Deep tunnelling of CD₃ in fluoro(methyl)silane

The CD₃ group of fluoro(methyl)silane (SMILES C[SiH2]F) turns about its C–Si bond. In cm⁻¹, on 2π-periodic functions,

H = −3.21 d²/dφ² + V, V = 534(1 − cos 3φ)/2 + 2(1 − cos 6φ)/2.

V was fitted to MP2/def2-TZVPP energies along a relaxed scan, and F = 3.21 comes from the reduced moment of inertia; the rounded numbers define H.

The ground state, of energy E₀, has period 2π/3. The lowest level whose state gains a phase exp(2πi/3) over that angle lies higher by δ. Bound δ without subtracting two energies. All claims are about this model, not about experiment.

Bounds on E₀, δ and the integrals M and R are rounded outwards (lower ones down, upper ones up), but the tabulated q± and ψ± to the nearest. Ratios, percentages and bounds on δ come from the printed numbers.

Put θ = 3φ, let ψ be the ground state, and write M = ∫ψ² dθ and R = ∫ψ⁻² dθ over one period. Write the other state as fψ, with f(θ + 2π) = exp(2πi/3)f(θ). Then δ = min 28.89∫ψ²|f′|²/∫ψ²|f|². Over any period f changes by √3|f|, so by Cauchy–Schwarz 3|f|² ≤ R∫ψ²|f′|², and δ ≥ 86.67/(MR). Since 4·2 < 534, V rises all the way from θ = 0 to π, and ψ falls. Now try f = 1 + (exp(2πi/3) − 1)t, with t(θ) = R⁻¹∫₀^θ ψ⁻². It has |f|² = 1 − 3t(1 − t), and ψ²t ≤ θ/R up to π, so ∫ψ²|f|² ≥ M − 3π²/R and δ ≤ 86.67/(MR − 3π²).

A rough E₀ is enough. With c = cos θ, exp(2.04c) has local energy 148.7714 − 208.0644c + 118.2286c² ≥ 57.2, which is Barta's lower bound. The state cos^8(θ/2) has ⟨c⟩ = 8/9 and energy 28.89·8²/60 + 534/18 + 2·17/(9·10) ≈ 30.82 + 29.67 + 0.38. So 57.2 ≤ E₀ ≤ 60.9.

Start at the barrier top with ψ = 1, ψ′ = 0, and follow ψ″ = qψ, q = (V − E₀)/28.89, into the well. By Sturm's comparison a larger q makes ψ larger. On 6 steps of 30°, use q₊ = (max V − 57.2)/28.89 or q₋ = (min V − 60.9)/28.89, with values of ψ± at each step's end:

θ | V | q₋ | q₊ | ψ₋ | ψ₊
180° to 150° | 534.0 to 498.7 | 15.16 | 16.50 | 3.90 | 4.25
150° to 120° | 498.7 to 402.0 | 11.81 | 15.28 | 24.7 | 33.1
120° to 90° | 402.0 to 269.0 | 7.203 | 11.93 | 114 | 215
90° to 60° | 269.0 to 135.0 | 2.565 | 7.331 | 339 | 1000
60° to 30° | 135.0 to 36.3 | −0.8525 | 2.693 | 601 | 3030
30° to 0° | 36.3 to 0.0 | −2.108 | −0.7244 | held | 5490

The first entries are cosh(3.893π/6) and cosh(4.063π/6). ψ₋ is held constant from the step on which it would turn down, since the true ψ keeps rising. Integrating exactly, M ≤ 2∫ψ₊² ≤ 2.47×10⁷ and R ≤ 2∫ψ₋⁻² ≤ 0.515, which already proves δ ≥ 6.81×10⁻⁶ cm⁻¹. The table refines the steps, and its starred rows use 60.628 ≤ E₀ ≤ 60.629, from 11 plane waves and a Schur complement.

steps | M | R | δ | upper/lower | time
6 | [682000, 2.47×10⁷] | [0.492, 0.515] | [6.81×10⁻⁶, 0.000259] | 38 | 1 ms
20 | [2650000, 8380000] | [0.4934, 0.4986] | [2.07×10⁻⁵, 6.63×10⁻⁵] | 3.2 | 2 ms
100 | [4030000, 5630000] | [0.4941, 0.4967] | [3.09×10⁻⁵, 4.36×10⁻⁵] | 1.41 | 8 ms
500 | [4380000, 5190000] | [0.4943, 0.4965] | [3.36×10⁻⁵, 4.01×10⁻⁵] | 1.19 | 40 ms
2500 | [4450000, 5110000] | [0.4944, 0.4965] | [3.41×10⁻⁵, 3.94×10⁻⁵] | 1.16 | 200 ms
2500* | [4500000, 4538000] | [0.496239, 0.496262] | [3.848×10⁻⁵, 3.882×10⁻⁵] | 1.0088 | 200 ms
20000* | [4516300, 4521200] | [0.4962488, 0.4962522] | [3.8628×10⁻⁵, 3.8672×10⁻⁵] | 1.0011 | 1.4 s

At 2500 steps the rough E₀ accounts for 94% of ln(upper/lower). In the end E₀ is known to 0.001 cm⁻¹ and δ to 4.4×10⁻⁸, or 0.11% of itself; subtraction would need both levels to 10 digits (uncertified, it gives 3.8649×10⁻⁵). Half a tunnelling period of the CD₃ group in fluoro(methyl)silane is about 4.3×10⁻⁷ s. Mathieu's deep-well formula 173.34·√(2/π)·s^(3/4)·exp(−4√s), with s = 534/28.89 ≈ 18.4839 and the term 2(1 − cos 6φ)/2 ignored, gives 4.19×10⁻⁵, or 1.08 times the lower bound.

Gaps and ratios use the printed bounds unless stated. Intermediate decimals and uncertified values are each rounded from full precision. The final bounds are the row with 20000 steps, and the worked staircase is the first row.